Kerr modes with hopping on two triangles that share a side

The a are boson annihilation operators, with no limit on the numbers n = a†a. Enclose the lowest eigenvalue E₀ of
  (a) H = −8a₁†a₁ + 4a₂†a₂ + 4a₃†a₃ − 8a₄†a₄ + a₁†²a₁² + 3a₂†²a₂² + 3a₃†²a₃² + a₄†²a₄² − (3a₁ + 3a₂ + 3a₃ + 3a₄ + a₂†a₁ + 3a₃†a₁ + 6a₃†a₂ + 3a₄†a₂ + a₄†a₃ + h.c.)
  (b) H = 2a₁†a₁ + 2a₂†a₂ + 2a₃†a₃ + 2a₄†a₄ + a₁†²a₁² + 2a₂†²a₂² + 2a₃†²a₃² + a₄†²a₄² − (6a₁ + 4a₂ + 4a₃ + 6a₄ + 2a₂†a₁ + 2a₃†a₁ + 2a₃†a₂ + 2a₄†a₂ + 2a₄†a₃ + h.c.)
  (c) H = −2a₁†a₁ − 2a₂†a₂ − 2a₃†a₃ − 2a₄†a₄ + 2a₁†²a₁² + a₂†²a₂² + a₃†²a₃² + 2a₄†²a₄² − (2a₁ + 12a₂ + 12a₃ + 2a₄ + 6a₂†a₁ + a₃†a₁ + 6a₃†a₂ + a₄†a₂ + 6a₄†a₃ + h.c.)
  (d) H = a₁†a₁ − 4a₂†a₂ − 4a₃†a₃ − 8a₄†a₄ + a₁†²a₁² + 2a₂†²a₂² + 2a₃†²a₃² + a₄†²a₄² − (4a₁ + 4a₂ + 4a₃ + 4a₄ + 4a₂†a₁ + 4a₃†a₁ + 4a₃†a₂ + 4a₄†a₂ + 4a₄†a₃ + h.c.)

(a) With |A|² = A†A, put each term that changes the n's into a square:
  (1/2)|a₁ − 2a₂|² = (1/2)a₁†a₁ + 2a₂†a₂ − (a₂†a₁ + h.c.)
  (3/2)|a₁ − 2a₃|² = (3/2)a₁†a₁ + 6a₃†a₃ − (3a₃†a₁ + h.c.)
  6|a₂ − a₃|² = 6a₂†a₂ + 6a₃†a₃ − (6a₃†a₂ + h.c.)
  (3/2)|2a₂ − a₄|² = 6a₂†a₂ + (3/2)a₄†a₄ − (3a₄†a₂ + h.c.)
  (1/2)|2a₃ − a₄|² = 2a₃†a₃ + (1/2)a₄†a₄ − (a₄†a₃ + h.c.)
  (3/10)|−5 + 2a₁|² = 15/2 + (6/5)a₁†a₁ − (3a₁ + h.c.)
  (1/2)|−3 + 2a₂|² = 9/2 + 2a₂†a₂ − (3a₂ + h.c.)
  (1/2)|−3 + 2a₃|² = 9/2 + 2a₃†a₃ − (3a₃ + h.c.)
  (3/10)|−5 + 2a₄|² = 15/2 + (6/5)a₄†a₄ − (3a₄ + h.c.)
Since a†²a² = n(n − 1), what is left is −24 and a function of each whole number n:
  n₁(n₁ − 1) − (56/5)n₁ ≥ −186/5, at n₁ = 6
  3n₂(n₂ − 1) − 12n₂ ≥ −18, at n₂ = 2
  3n₃(n₃ − 1) − 12n₃ ≥ −18, at n₃ = 2
  n₄(n₄ − 1) − (56/5)n₄ ≥ −186/5, at n₄ = 6
The squares are nonnegative, so adding all this gives E₀ ≥ −672/5 = −134.4.

For an upper bound, take coherent states with α = (2.5, 1.5, 1.5, 2.5), which replace each a and a† by its α. Then ⟨H⟩ = −8·6.25 + 4·2.25 + 4·2.25 − 8·6.25 + 39.0625 + 3·5.0625 + 3·5.0625 + 39.0625 − 6·2.5 − 6·1.5 − 6·1.5 − 6·2.5 − 2·3.75 − 6·3.75 − 12·2.25 − 6·3.75 − 2·3.75 = −108.5.

Hence −134.4 ≤ E₀ ≤ −108.5, a gap of 24% of the trial energy's depth below the vacuum (at 0).

(b) Take
  (1/6)|3a₁ − 4a₂|² = (3/2)a₁†a₁ + (8/3)a₂†a₂ − (2a₂†a₁ + h.c.)
  (1/6)|3a₁ − 4a₃|² = (3/2)a₁†a₁ + (8/3)a₃†a₃ − (2a₃†a₁ + h.c.)
  2|a₂ − a₃|² = 2a₂†a₂ + 2a₃†a₃ − (2a₃†a₂ + h.c.)
  (1/6)|4a₂ − 3a₄|² = (8/3)a₂†a₂ + (3/2)a₄†a₄ − (2a₄†a₂ + h.c.)
  (1/6)|4a₃ − 3a₄|² = (8/3)a₃†a₃ + (3/2)a₄†a₄ − (2a₄†a₃ + h.c.)
  (2/5)|−5 + 3a₁|² = 10 + (18/5)a₁†a₁ − (6a₁ + h.c.)
  (2/3)|−3 + 2a₂|² = 6 + (8/3)a₂†a₂ − (4a₂ + h.c.)
  (2/3)|−3 + 2a₃|² = 6 + (8/3)a₃†a₃ − (4a₃ + h.c.)
  (2/5)|−5 + 3a₄|² = 10 + (18/5)a₄†a₄ − (6a₄ + h.c.)
What is left is −32 and
  n₁(n₁ − 1) − (23/5)n₁ ≥ −39/5, at n₁ = 3
  2n₂(n₂ − 1) − 8n₂ ≥ −12, at n₂ = 2
  2n₃(n₃ − 1) − 8n₃ ≥ −12, at n₃ = 2
  n₄(n₄ − 1) − (23/5)n₄ ≥ −39/5, at n₄ = 3
So E₀ ≥ −358/5 = −71.6.

For an upper bound, take coherent states with α = (1.6, 1.4, 1.4, 1.6). Then ⟨H⟩ = 2·2.56 + 2·1.96 + 2·1.96 + 2·2.56 + 6.5536 + 2·3.8416 + 2·3.8416 + 6.5536 − 12·1.6 − 8·1.4 − 8·1.4 − 12·1.6 − 4·2.24 − 4·2.24 − 4·1.96 − 4·2.24 − 4·2.24 = −57.9264.

Hence −71.6 ≤ E₀ ≤ −57.9264, a gap of 24% of the trial energy's depth below the vacuum (at 0).

(c) Take
  |3a₁ − 2a₂|² = 9a₁†a₁ + 4a₂†a₂ − (6a₂†a₁ + h.c.)
  (1/6)|3a₁ − 2a₃|² = (3/2)a₁†a₁ + (2/3)a₃†a₃ − (a₃†a₁ + h.c.)
  6|a₂ − a₃|² = 6a₂†a₂ + 6a₃†a₃ − (6a₃†a₂ + h.c.)
  (1/6)|2a₂ − 3a₄|² = (2/3)a₂†a₂ + (3/2)a₄†a₄ − (a₄†a₂ + h.c.)
  |2a₃ − 3a₄|² = 4a₃†a₃ + 9a₄†a₄ − (6a₄†a₃ + h.c.)
  |−2 + a₁|² = 4 + a₁†a₁ − (2a₁ + h.c.)
  4|−3 + a₂|² = 36 + 4a₂†a₂ − (12a₂ + h.c.)
  4|−3 + a₃|² = 36 + 4a₃†a₃ − (12a₃ + h.c.)
  |−2 + a₄|² = 4 + a₄†a₄ − (2a₄ + h.c.)
What is left is −80 and
  2n₁(n₁ − 1) − (27/2)n₁ ≥ −30, at n₁ = 4
  n₂(n₂ − 1) − (50/3)n₂ ≥ −78, at n₂ = 9
  n₃(n₃ − 1) − (50/3)n₃ ≥ −78, at n₃ = 9
  2n₄(n₄ − 1) − (27/2)n₄ ≥ −30, at n₄ = 4
So E₀ ≥ −296.

For an upper bound, take coherent states with α = (2, 3, 3, 2). Then ⟨H⟩ = −2·4 − 2·9 − 2·9 − 2·4 + 2·16 + 81 + 81 + 2·16 − 4·2 − 24·3 − 24·3 − 4·2 − 12·6 − 2·6 − 12·9 − 2·6 − 12·6 = −262.

Hence −296 ≤ E₀ ≤ −262, a gap of 13% of the trial energy's depth below the vacuum (at 0).

(d) Take
  4|a₁ − a₂|² = 4a₁†a₁ + 4a₂†a₂ − (4a₂†a₁ + h.c.)
  4|a₁ − a₃|² = 4a₁†a₁ + 4a₃†a₃ − (4a₃†a₁ + h.c.)
  4|a₂ − a₃|² = 4a₂†a₂ + 4a₃†a₃ − (4a₃†a₂ + h.c.)
  (1/3)|4a₂ − 3a₄|² = (16/3)a₂†a₂ + 3a₄†a₄ − (4a₄†a₂ + h.c.)
  (1/3)|4a₃ − 3a₄|² = (16/3)a₃†a₃ + 3a₄†a₄ − (4a₄†a₃ + h.c.)
  2|−2 + a₁|² = 8 + 2a₁†a₁ − (4a₁ + h.c.)
  2|−2 + a₂|² = 8 + 2a₂†a₂ − (4a₂ + h.c.)
  2|−2 + a₃|² = 8 + 2a₃†a₃ − (4a₃ + h.c.)
  (4/3)|−3 + a₄|² = 12 + (4/3)a₄†a₄ − (4a₄ + h.c.)
What is left is −36 and
  n₁(n₁ − 1) − 9n₁ ≥ −25, at n₁ = 5
  2n₂(n₂ − 1) − (58/3)n₂ ≥ −170/3, at n₂ = 5
  2n₃(n₃ − 1) − (58/3)n₃ ≥ −170/3, at n₃ = 5
  n₄(n₄ − 1) − (46/3)n₄ ≥ −200/3, at n₄ = 8
So E₀ ≥ −241.

For an upper bound, take coherent states with α = (2.2, 2.2, 2.2, 2.8). Then ⟨H⟩ = 4.84 − 4·4.84 − 4·4.84 − 8·7.84 + 23.4256 + 2·23.4256 + 2·23.4256 + 61.4656 − 8·2.2 − 8·2.2 − 8·2.2 − 8·2.8 − 8·4.84 − 8·4.84 − 8·4.84 − 8·6.16 − 8·6.16 = −207.9264.

Hence −241 ≤ E₀ ≤ −207.9264, a gap of 16% of the trial energy's depth below the vacuum (at 0).